A parabolic quantum dot with Rashba coupling in a magnetic field

An electron in the continuum plane has H = ½π² + ½r² + 1.5(σ_xπ_y − σ_yπ_x), with π = p + 0.75(−y, x) for a field B = 1.5, Pauli matrices σ and ħ = m = e = 1. Enclose E, the lowest level with J = L_z + σ_z/2 = −3/2.

Bounds, including intermediate ones, are rounded outwards (lower ones down, upper ones up). Relative gaps and percentages come from the printed numbers.

The Fock–Darwin frequencies are Ω = √(1 + 0.5625) = 1.25 and Ω ± B/2 = 2 and 0.5. With n₊ and n₋ circular quanta, L_z = n₊ − n₋ and the energy is 1.25 + 2n₊ + ½n₋. The coupling raises n₊ while turning ↑ to ↓, with the squared element (1.5·2)²(n₊ + 1)/1.25 = 7.2(n₊ + 1), and raises n₋ while turning ↓ to ↑, with 0.45(n₋ + 1). The sector is a chain with energies aᵢ and bonds bᵢ from i to i + 1:
i | n₊, n₋, spin | aᵢ | bᵢ²
0 | 0, 1, ↓ | 1.75 | 0.9
1 | 0, 2, ↑ | 2.25 | 7.2
2 | 1, 2, ↓ | 4.25 | 1.35
3 | 1, 3, ↑ | 4.75 | 14.4
4 | 2, 3, ↓ | 6.75 | 1.8
5 | 2, 4, ↑ | 7.25 | 21.6
6 | 3, 4, ↓ | 9.25 | 2.25
7 | 3, 5, ↑ | 9.75 | 28.8
8 | 4, 5, ↓ | 11.75 | 2.7
9 | 4, 6, ↑ | 12.25 | 36

Read as a gauge field, the coupling costs 2.25, and the diamagnetic inequality gives H ≥ 1 − 2.25 = −1.25. Completing a square on each mode instead leaves 1.25 − 3.6 for ↑ and 1.25 − 0.9 for ↓, so H ≥ −2.35.

Cutting the chain gives upper bounds. For lower bounds, Cauchy–Schwarz trades each bond b of the tail for shifts −w and −b²/w of its two sites. If the tail then stays above ε, there are at most as many levels below ε as negative pivots dᵢ = aᵢ − ε − bᵢ²/dᵢ₊₁.

Keep 4 sites, with w alternating between 2.9 and 0.4 from b₃ on. Site 4 becomes 6.75 − 0.4 − 14.4/2.9 ≥ 1.38, and site 5 becomes 7.25 − 2.9 − 1.8/0.4 ≥ −0.15. Every two sites these rise by 0.017 and 1.4. At ε = −0.16:
  d₃ = 4.91 − 2.9 ≈ 2.01
  d₂ = 4.41 − 1.35/2.01 ≈ 3.73836
  d₁ = 2.41 − 7.2/3.73836 ≈ 0.48402
  d₀ = 1.91 − 0.9/0.48402 ≈ 0.051
With no negative pivots, E ≥ −0.16. The plain cut at ε = −0.04 has
  d₃ = 4.79
  d₂ = 4.29 − 1.35/4.79 ≈ 4.0082
  d₁ = 2.29 − 7.2/4.0082 ≈ 0.4937
  d₀ = 1.79 − 0.9/0.4937 ≈ −0.033
With one negative pivot, E ≤ −0.04.

Keep 8 sites, with w alternating between 2.9 and 0.29 from b₇ on. Site 8 becomes 11.75 − 0.29 − 28.8/2.9 ≥ 1.528965, and site 9 becomes 12.25 − 2.9 − 2.7/0.29 ≥ 0.039655. Every two sites these rise by 0.017 and 0.95. At ε = −0.106962:
  d₇ = 9.856962 − 2.9 ≈ 6.956962
  d₆ = 9.356962 − 2.25/6.956962 ≈ 9.0335449683
  d₅ = 7.356962 − 21.6/9.0335449683 ≈ 4.9658741075
  d₄ = 6.856962 − 1.8/4.9658741075 ≈ 6.4944880506
  d₃ = 4.856962 − 14.4/6.4944880506 ≈ 2.6396971613
  d₂ = 4.356962 − 1.35/2.6396971613 ≈ 3.845539698
  d₁ = 2.356962 − 7.2/3.845539698 ≈ 0.48466303
  d₀ = 1.856962 − 0.9/0.48466303 ≈ 0.0000017
With no negative pivots, E ≥ −0.106962. The plain cut at ε = −0.106930 has
  d₇ = 9.85693
  d₆ = 9.35693 − 2.25/9.85693 ≈ 9.1286642
  d₅ = 7.35693 − 21.6/9.1286642 ≈ 4.990756864
  d₄ = 6.85693 − 1.8/4.990756864 ≈ 6.496263262
  d₃ = 4.85693 − 14.4/6.496263262 ≈ 2.64027107
  d₂ = 4.35693 − 1.35/2.64027107 ≈ 3.84561886
  d₁ = 2.35693 − 7.2/3.84561886 ≈ 0.48466958
  d₀ = 1.85693 − 0.9/0.48466958 ≈ −0.0000052
With one negative pivot, E ≤ −0.106930.

In exact arithmetic, with gaps relative to the oscillator energy 1.25:
sites | first w | lower | upper | relative gap | seconds
1 | 2.8 | −1.1 | 1.8 | 2.3 | 0.02
2 | 2.9 | −1.0 | 1.1 | 1.7 | 0.04
3 | 0.69 | −0.16 | 0.03 | 0.15 | 0.04
4 | 2.9 | −0.16 | −0.04 | 0.096 | 0.05
5 | 0.41 | −0.1078 | −0.1012 | 0.0053 | 0.04
6 | 2.9 | −0.1077 | −0.1050 | 0.0022 | 0.04
8 | 2.9 | −0.106962 | −0.106930 | 2.6e-5 | 0.04
10 | 2.9 | −0.10695580 | −0.10695560 | 1.6e-7 | 0.05
12 | 2.9 | −0.10695576800 | −0.10695576722 | 6.2e-10 | 0.05

The eigenstate's weights on sites 0 to 7 are about 0.1390, 0.5327, 0.2593, 0.0502, 0.0172, 0.0012, 3.3e-4 and 1.4e-5 (uncertified). They give ⟨σ_z⟩ ≈ 0.168. Second-order perturbation theory from site 0 gives 1.75 − 0.9/0.5 ≈ −0.0500, which is above the best upper bound by 4.6% of 1.25.

The lowest level at six values of J:
J | without the coupling | lower | upper
3/2 | 3.25 | 0.25870 | 0.25871
1/2 | 1.25 | −0.68426 | −0.68425
−1/2 | 1.25 | −0.41748 | −0.41747
−3/2 | 1.75 | −0.10696 | −0.10695
−5/2 | 2.25 | 0.22908 | 0.22909
−7/2 | 2.75 | 0.58241 | 0.58242
Of these, J = 1/2 is the lowest.